Confinement by zero-point motion across flat valleys

A particle in four dimensions has H = −∇² + V with V = 8x²y² + 18x²z² + 8x²u² + y²u²/2 + 8z²u² (ħ²/2m = 1). E₀ is its lowest energy. V vanishes along every axis. Show that the spectrum is discrete all the same, and enclose E₀.

Bounds are rounded outwards (lower ones down, upper ones up), and the constant 1.018 is rounded down. Percentage gaps come from the rounded numbers as printed.

Split each term 2kx²y² of V into equal halves. One borrows a share s of y's kinetic energy, with −s∂²/∂y² + kx²y² ≥ √(sk)|x|, and the other borrows likewise from x. What is left separates, and −μ∂²/∂x² + g|x| ≥ 1.018(μg²)^(1/3) by the first zero of Ai′. That operator has a discrete spectrum, so H has too.

Let x lend 9/64, y lend 1/4, z lend 1/4 and u lend 9/64 to each term that contains it. Then
  x: μ = 1 − 3(9/64) = 37/64, g = √((1/4)·4) + √((1/4)·9) + √((9/64)·4) = 1 + 3/2 + 3/4 = 13/4, μg² = 6253/1024
  y: μ = 1 − 2(1/4) = 1/2, g = √((9/64)·4) + √((9/64)·(1/4)) = 3/4 + 3/16 = 15/16, μg² = 225/512
  z: μ = 1 − 2(1/4) = 1/2, g = √((9/64)·9) + √((9/64)·4) = 9/8 + 3/4 = 15/8, μg² = 225/128
  u: μ = 1 − 3(9/64) = 37/64, g = √((9/64)·4) + √((1/4)·(1/4)) + √((1/4)·4) = 3/4 + 1/4 + 1 = 2, μg² = 37/16
so E₀ ≥ 1.018[(6253/1024)^(1/3) + (225/512)^(1/3) + (225/128)^(1/3) + (37/16)^(1/3)] > 5.20.

Upper bound. Let ψ² be Gaussian with variances (α, β, δ, ε) and mean 0, so that its kinetic energy is 1/(4α) + 1/(4β) + 1/(4δ) + 1/(4ε). Here ⟨V⟩ = 8αβ + 18αδ + 8αε + βε/2 + 8δε. With α = 1/6, β = 1/3, δ = 1/6 and ε = 1/3, E₀ ≤ (3/2 + 3/4 + 3/2 + 3/4) + (4/9 + 1/2 + 4/9 + 1/18 + 4/9) = 115/18 < 6.39.

So 5.20 ≤ E₀ ≤ 6.39, a gap of 19% of the upper bound.